Bounds on the charge gap of a C₁₂H₁₂ hydrocarbon with one square in the Hubbard model

The molecule is C₁₂H₁₂, with the SMILES C=CC(C=C)=CC1=CC(C=C)=C1. Its 12 carbons, numbered in that order, have one π orbital each, and the 12 bonds are 1–2–3–4–5, 6–7–8–9–10–11, 3–6, 7–12 and 9–12. The Hamiltonian is H = −Σ tᵢⱼhᵢⱼ + U Σ nᵢ↑nᵢ↓, where hᵢⱼ = Σσ (c†ᵢσ cⱼσ + h.c.) hops along a bond. The hopping tᵢⱼ is 1.1 on 1–2, 3–6, 4–5 and 10–11, 0.9 on 2–3, 3–4, 6–7 and 9–10, and 1 on the other bonds, with U = 1.5.

E(N) is the lowest energy of this finite lattice model with N π electrons and any spin. We bound Δ = E(13) + E(11) − 2E(12), the model's ionization energy less its electron affinity.

Bounds are rounded outwards (lower ones down, upper ones up). Differences and percentages come from the printed numbers.

The Hückel levels are ±2.280, ±1.889, ±1.263, ±1.100, ±0.712 and 0 (twice), so 12 free electrons leave an open shell, with two in the two orbitals at 0. The graph is bipartite, so particle–hole symmetry gives E(13) = E(11) + 1.5.

energy | N = 11 | N = 12 | N = 13 | second difference
free electrons | −14.488 | −14.488 | −14.488 | 0.000
least interaction energy | 0 | 0 | 1.5 | 1.5
best determinant found (upper bounds) | −10.893 | −10.331 | −9.393 | 0.376
Lanczos vector (upper bounds) | −11.352 | −10.806 | −9.852 | 0.408

The Lanczos vectors have spins 1/2, 0 and 1/2. To prove Δ > 0, lower bounds on E(11) and E(13) must add up to more than 2×(−10.806) = −21.612. For each N we minimize ⟨H⟩ over moments for which ⟨A†B⟩ is a positive semidefinite matrix and ⟨A†(Σnᵢ − N)⟩ = 0, averaging over the four permutations of the atoms that preserve H, and verify the dual solution in interval arithmetic. For N = 11 and 13 every multiplet has a member with total Sᶻ = ½, so that is fixed too. Rung 0 draws A and B from 1, cᵢσ, nᵢ, nᵢ↑nᵢ↓, cᵢ↑cᵢ↓ and the spins Sᵢ, and each later rung adds a family, all together with adjoints, spin-rotated images and i ↔ j.

rung | added | most moments | seconds | E(11) ≥ | E(12) ≥ | E(13) ≥ | Δ ≥ | Δ ≤
0 | – | 538 | 2.2 | −14.489 | −14.489 | −12.989 | −5.866 | 7.774
1 | nᵢ↓cᵢ↑ on the 12 atoms | 772 | 2.1 | −11.772 | −11.293 | −10.272 | −0.432 | 1.382
2 | Sᶻᵢcⱼ↑ + S⁻ᵢcⱼ↓ on the 12 bonds | 1542 | 11 | −11.536 | −10.987 | −10.036 | 0.040 | 0.770
3 | Sᶻᵢcₖ↑ + S⁻ᵢcₖ↓ on the 13 pairs i, k two bonds apart | 2847 | 47 | −11.436 | −10.903 | −9.936 | 0.240 | 0.602
4 | c†ᵢσ cⱼσ′ and cᵢσ cⱼσ′ on the 12 bonds | 3805 | 88 | −11.433 | −10.900 | −9.933 | 0.246 | 0.596

Rung 2 is the first to prove Δ > 0. By the last, 12 electrons are favoured over both 11 and 13 for every chemical potential between −10.806 + 11.433 = 0.627 and −9.933 + 10.806 = 0.873. The last brackets on the three energies are 0.081, 0.094 and 0.081 wide, which makes that on Δ 0.350 wide, or 86% of the trial states' |Δ|.

Rung 3 gives these bounds when it is told less about the sector.

rung 3 with | E(11) ≥ | E(12) ≥ | E(13) ≥ | Δ ≥ | Δ ≤
no condition on Sᶻ | −11.455 | −10.903 | −9.955 | 0.202 | 0.602
only ⟨Σnᵢ⟩ = N | −11.455 | −10.903 | −9.955 | 0.202 | 0.602

These are some of the last rung's uncertified moments, with the symmetry-averaged trial states' in brackets.

moment | N = 11 | N = 12 | N = 13
⟨n₁⟩ | 0.923 (0.920) | 1.000 (1.000) | 1.077 (1.080)
⟨n₂⟩ | 0.968 (0.973) | 1.000 (1.000) | 1.032 (1.028)
⟨n₃⟩ | 0.868 (0.854) | 1.000 (1.000) | 1.132 (1.146)
⟨n₆⟩ | 0.935 (0.948) | 1.000 (1.000) | 1.065 (1.052)
⟨n₇⟩ | 0.828 (0.798) | 1.000 (1.000) | 1.172 (1.202)
⟨n₈⟩ | 0.947 (0.978) | 1.000 (1.000) | 1.052 (1.022)
⟨n₉⟩ | 0.833 (0.806) | 1.000 (1.000) | 1.167 (1.194)
Σ⟨nᵢ↑nᵢ↓⟩ | 1.685 (1.774) | 2.038 (2.086) | 2.684 (2.774)

For other values of U rung 2 gives:

U | E(11) | E(12) | E(13) | Δ ≥ | trial Δ | Δ ≤
1 | [−12.395, −12.290] | [−12.033, −11.910] | [−11.395, −11.290] | 0.030 | 0.240 | 0.486
2 | [−10.782, −10.514] | [−10.057, −9.822] | [−8.782, −8.514] | 0.080 | 0.616 | 1.086
4 | [−8.603, −8.029] | [−7.295, −6.920] | [−4.603, −4.029] | 0.634 | 1.782 | 2.532
8 | [−6.439, −5.598] | [−4.468, −4.094] | [1.561, 2.402] | 3.310 | 4.992 | 5.740
16 | [−4.884, −3.955] | [−2.412, −2.172] | [11.116, 12.045] | 10.576 | 12.434 | 12.914